An angle-dependent inverse-square term in three dimensions

(a) In polar coordinates in three dimensions, let K = −∇² − 4/r + V(θ)/r² with V = 2 − (1/4) cos θ (ħ²/2m = 1). Decide whether K is bounded below, and if so enclose its lowest energy E₀.
(b) As in (a), with V = 2 − 2 cos θ.
(c) As in (a), with V = 7 − 9 cos θ.

Bounds are rounded outwards (lower ones down, upper ones up). Gaps and percentages come from the rounded numbers as printed.

(a) Let Λ be the lowest level of the angular operator H = L² + V. The radial problem has Λ/r², so by Hardy's inequality K is bounded below if Λ > −1/4, and not if Λ < −1/4. The ground state of H has no node, so work among functions of θ alone. The angular Laplacian is Δψ = ψ″ + ψ′ cot θ, with weight sin θ. With c = cos θ ∈ [−1, 1], V = 2 − c/4.

For real W(θ), integrating ‖ψ′ + Wψ‖² by parts gives H = A†A + U, with A = d/dθ + W and U = V + div W − W², where div W = W′ + W cot θ. As A†A ≥ 0, Λ ≥ inf U, and a number lies under U if the difference can be written with no negative term. With W = (bc + a) sin θ, U = b²c⁴ + 2abc³ + (a² − b² + 3b)c² + (−2ab + 2a − 1/4)c − a² − b + 2, and inf U is largest near a = 0.125 and b = −0.00497. For W = (1/8 − c/240) sin θ,
  div W = −c²/80 + c/4 + 1/240 and W² = −c⁴/57600 + c³/960 − 899c²/57600 − c/960 + 1/64
  U = c⁴/57600 − c³/960 + 179c²/57600 + c/960 + 1909/960
  U − 497/250 = (5/9984)(c + 26/25)² + c²(1 − c)(59/57600 − c/57600) + 79c²/49920 ≥ 0
so Λ ≥ 497/250 = 1.988.

Take ψ = 1 + c/8, so that ψ′ = −(1/8) sin θ. Averaging over the normalized measure, ⟨cⁿ⁺²⟩/⟨cⁿ⟩ = (n + 1)/(n + 3) and odd moments vanish, so ⟨c²⟩ = 1/3. Then
  norm = ⟨c²/64 + c/4 + 1⟩ = 1/192 + 1 = 193/192
  kinetic = ⟨−c²/64 + 1/64⟩ = −1/192 + 1/64 = 1/96
  potential = ⟨−c³/256 − c²/32 + c/4 + 2⟩ = −1/96 + 2 = 191/96
and Λ ≤ (1/96 + 191/96)/(193/192) = 384/193 < 1.989638.

So K is bounded below. Its Friedrichs extension has E₀ = −16/(1 + 2√(Λ + 1/4))², which increases with Λ: E₀ ≥ −16/(1 + 2√(1119/500))² > −1.004018 and E₀ ≤ −16/(1 + 2√(1729/772))² < −1.003467.

So −1.004018 ≤ E₀ ≤ −1.003467, a gap of 0.055% of the binding energy. Numerically (uncertified) E₀ ≈ −1.0034721. On the same scale the lower bound misses it by 0.054%, and the upper by 0.00051%.

(b) With c = cos θ ∈ [−1, 1], V = 2 − 2c.

With W = (bc + a) sin θ, U = b²c⁴ + 2abc³ + (a² − b² + 3b)c² + (−2ab + 2a − 2)c − a² − b + 2, and inf U is largest near a = 0.843 and b = −0.135. For W = (17/20 − 23c/160) sin θ,
  div W = −69c²/160 + 17c/10 + 23/160 and W² = −529c⁴/25600 + 391c³/1600 − 17967c²/25600 − 391c/1600 + 289/400
  U = 529c⁴/25600 − 391c³/1600 + 6927c²/25600 − 89c/1600 + 1137/800
  U − 113/80 = (1 − c)[(225/3584)(c − 28/75)² + c²(28839/179200 − 529c/25600)] ≥ 0
so Λ ≥ 113/80 = 1.4125.

Take ψ = 1 + 7c/8 + c²/4, so that ψ′ = (−c/2 − 7/8) sin θ. Averaging over the normalized measure, ⟨cⁿ⁺²⟩/⟨cⁿ⟩ = (n + 1)/(n + 3) and odd moments vanish, so ⟨c²⟩ = 1/3 and ⟨c⁴⟩ = 1/5. Then
  norm = ⟨c⁴/16 + 7c³/16 + 81c²/64 + 7c/4 + 1⟩ = 1/80 + 27/64 + 1 = 459/320
  kinetic = ⟨−c⁴/4 − 7c³/8 − 33c²/64 + 7c/8 + 49/64⟩ = −1/20 − 11/64 + 49/64 = 87/160
  potential = ⟨−c⁵/8 − 3c⁴/4 − 53c³/32 − 31c²/32 + 3c/2 + 2⟩ = −3/20 − 31/96 + 2 = 733/480
and Λ ≤ (87/160 + 733/480)/(459/320) = 1988/1377 < 1.4438.

So K is bounded below. Its Friedrichs extension has E₀ = −16/(1 + 2√(Λ + 1/4))², which increases with Λ: E₀ ≥ −16/(1 + 2√(133/80))² > −1.2493 and E₀ ≤ −16/(1 + 2√(9329/5508))² < −1.2326.

So −1.2493 ≤ E₀ ≤ −1.2326, a gap of 1.4% of the binding energy. Numerically (uncertified) E₀ ≈ −1.23314. On the same scale the lower bound misses it by 1.3%, and the upper by 0.044%.

(c) With c = cos θ ∈ [−1, 1], V = 7 − 9c.

With W = a sin θ, U = a²c² + (2a − 9)c + 7 − a², and inf U is largest near a = 1.86. For W = (9/5) sin θ,
  div W = 18c/5 and W² = 81/25 − 81c²/25
  U = 81c²/25 − 27c/5 + 94/25
  U − 3/2 = 81c²/25 − 27c/5 + 113/50 = (81/25)(c − 5/6)² + 1/100 ≥ 0
so Λ ≥ 3/2 = 1.5.

Take ψ = 1 + 3c + 2c², so that ψ′ = (−4c − 3) sin θ. Averaging over the normalized measure, ⟨cⁿ⁺²⟩/⟨cⁿ⟩ = (n + 1)/(n + 3) and odd moments vanish, so ⟨c²⟩ = 1/3 and ⟨c⁴⟩ = 1/5. Then
  norm = ⟨4c⁴ + 12c³ + 13c² + 6c + 1⟩ = 4/5 + 13/3 + 1 = 92/15
  kinetic = ⟨−16c⁴ − 24c³ + 7c² + 24c + 9⟩ = −16/5 + 7/3 + 9 = 122/15
  potential = ⟨−36c⁵ − 80c⁴ − 33c³ + 37c² + 33c + 7⟩ = −16 + 37/3 + 7 = 10/3
and Λ ≤ (122/15 + 10/3)/(92/15) = 43/23 < 1.870.

So K is bounded below. Its Friedrichs extension has E₀ = −16/(1 + 2√(Λ + 1/4))², which increases with Λ: E₀ ≥ −16/(1 + 2√(7/4))² = −16/(1 + √7)² > −1.204 and E₀ ≤ −16/(1 + 2√(195/92))² < −1.045.

So −1.204 ≤ E₀ ≤ −1.045, a gap of 14% of the binding energy. Numerically (uncertified) E₀ ≈ −1.1021. On the same scale the lower bound misses it by 9.2%, and the upper by 5.2%.